A quantum dot of eleven unit cubes in three layers

Layer 1:
· · · ·
· · · ·
· A · ·
· · · ·

Layer 2:
· B C ·
· D E ·
F G H I
J · · ·

Layer 3:
· · · ·
· · · ·
· · K ·
· · · ·

Layers are stacked along z, with x to the right and y up the page. Bound the lowest eigenvalue λ of the continuum −∇² in the union of A to K, with ψ = 0 on its surface. How is the kinetic energy shared between the directions?

Bounds, including the ranges in percent, are rounded outwards (lower ones down, upper ones up). Gaps and those ranges come from the printed bounds.

Enlarging the dot lowers λ, so the enclosing 4×4×3 box gives λ ≥ π²(1/16 + 1/16 + 1/9) ≥ 2.330. The ball of the same volume 11, with a radius just under 1.3797, lies lower too (Faber–Krahn), so λ ≥ π²/1.3797² ≥ 5.184. Along a wall-to-wall chord of length ℓ, the kinetic energy is at least π²/ℓ² per unit probability. Summed over the axis-parallel chords through a point, 1/ℓ² is 1/16 + 1/9 + 1/4 = 61/144 in G and H; 1/16 + 1/4 + 1 = 21/16 in F; 1/9 + 1/4 + 1 = 49/36 in B, C, D and E; 1/16 + 1 + 1 = 33/16 in I; 1/4 + 1 + 1 = 9/4 in A, J and K. So λ ≥ 61π²/144 ≥ 4.180.

A plane section, which costs at least its own lowest level (certified separately), can replace two of the chords. Each cube then pays for its section and for the chord normal to it.

normal | sections and their lower bounds | a cheapest cube | λ ≥
x | ABDG, CEHK 9.35; FJ 12.33; I 19.73 | G: 9.35 + π²/16 | 9.96
y | AFGHIK 7.26; BC, DE 12.33; J 19.73 | G: 7.26 + π²/9 | 8.35
z | BCDEFGHIJ 3.39; A, K 19.73 | G: 3.39 + π²/4 | 5.85

The inscribed 2×3×1 box BCDEGH gives λ ≤ 49π²/36 ≤ 13.44. A better trial state mixes the normalized ground states of four boxes, each extended by zero: u₁ on BCDEGH (2×3×1, level 13.44), u₂ on FGHI (4×1×1, level 20.36), u₃ on AG (1×1×2, level 22.21) and u₄ on HK (1×1×2, level 22.21). Where they overlap, (∫uᵢuⱼ, ∫∇uᵢ·∇uⱼ) is (0.303, 3.53) for u₁u₂; (0.129, 0.779) for u₁u₃ and u₁u₄; (0.347, 4.51) for u₂u₃ and u₂u₄. These are rounded to the safe side, and ψ = 20u₁ + u₂ + 2u₃ + 2u₄ has ∫ψ² ≥ 444.536 and ∫|∇ψ|² ≤ 5875.96, so λ ≤ 13.22.

Hersch's method gives each shared face its own number p, and adds p∫ψ² over that face to the energy on one side and −p∫ψ² on the other, which changes nothing in total. Each cube then separates into intervals with these Robin coefficients at their ends (∞ at walls), and λ is at least the lowest cube's level. The table gives each interval's two coefficients and its ground state, with rounded constants and coordinates measured within the cube, and adds up the exact levels, each rounded down.

cube | x ends: ground state | y | z | level ≥
A | (∞, ∞): sin(πx) | (∞, ∞): sin(πy) | (∞, −2.9): sinh(2.88z) | 9.86 + 9.86 − 8.31 = 11.41
B | (∞, 0): sin(πx/2) | (−1.3, ∞): sinh(0.978(1−y)) | (∞, ∞): sin(πz) | 2.46 − 0.96 + 9.86 = 11.36
C | (0, ∞): cos(πx/2) | (−1.3, ∞): sinh(0.978(1−y)) | (∞, ∞): sin(πz) | 2.46 − 0.96 + 9.86 = 11.36
D | (∞, 0.1): sin(1.63x) | (−1.1, 1.3): sinh(1.08(1−y) + 1.2) | (∞, ∞): sin(πz) | 2.66 − 1.16 + 9.86 = 11.36
E | (−0.1, ∞): sin(1.50(1−x)) | (−0.9, 1.3): sinh(0.826(1−y) + 0.75) | (∞, ∞): sin(πz) | 2.26 − 0.69 + 9.86 = 11.43
F | (∞, −2.1): sinh(2.03x) | (2.9, ∞): sin(2.44(1−y)) | (∞, ∞): sin(πz) | −4.12 + 5.96 + 9.86 = 11.70
G | (2.1, 0): cos(1.09(1−x)) | (∞, 1.1): sin(2.06y) | (2.9, ∞): sin(2.44(1−z)) | 1.19 + 4.24 + 5.96 = 11.39
H | (0, 2.9): cos(1.18x) | (∞, 0.9): sin(1.99y) | (∞, 2.9): sin(2.44z) | 1.40 + 3.97 + 5.96 = 11.33
I | (−2.9, ∞): sinh(2.88(1−x)) | (∞, ∞): sin(πy) | (∞, ∞): sin(πz) | −8.31 + 9.86 + 9.86 = 11.41
J | (∞, ∞): sin(πx) | (∞, −2.9): sinh(2.88y) | (∞, ∞): sin(πz) | 9.86 − 8.31 + 9.86 = 11.41
K | (∞, ∞): sin(πx) | (∞, ∞): sin(πy) | (−2.9, ∞): sinh(2.88(1−z)) | 9.86 + 9.86 − 8.31 = 11.41

Hence λ ≥ 11.33, set by H, which beats the planes' 9.96. Subdividing tightens this. Each row below uses the optimal p on its grid for the lower bound, and Rayleigh–Ritz with piecewise triquadratic functions for the upper one. Graded parts grow as 1:3:5 from both ends.

parts per side | numbers p | functions | lower | upper | gap/upper | time
1 | 12 | 25 | 11.39 | 12.78 | 11% | 7 ms
2 equal | 180 | 411 | 11.74 | 12.57 | 6.6% | 20 ms
4 equal | 1776 | 4375 | 12.08 | 12.46 | 3.0% | 0.2 s
4 graded | 1776 | 4375 | 12.18 | 12.44 | 2.1% | 0.2 s
6 graded | 6372 | 16115 | 12.29 | 12.42 | 1.0% | 1.9 s

Let T be the ground state's kinetic energy along one axis. Multiplying that term by t is the same as dividing lengths along the axis by √t, and the new level is at most 12.42 + (t − 1)T.

axis | t | lower | upper | hence
x | 0.64 | 11.34 | 11.59 | T ≤ 3.00
x | 1.44 | 13.09 | 13.37 | T ≥ 1.52
y | 0.64 | 11.04 | 11.37 | T ≤ 3.84
y | 1.44 | 13.05 | 13.24 | T ≥ 1.43
z | 0.64 | 9.26 | 9.40 | T ≤ 8.78
z | 1.44 | 15.16 | 15.60 | T ≥ 6.22

With 12.29 ≤ λ ≤ 12.42, T is 12% to 25% of λ along x (the best trial state has 17.9%), 11% to 32% of λ along y (the best trial state has 18.2%) and 50% to 72% of λ along z (the best trial state has 63.9%).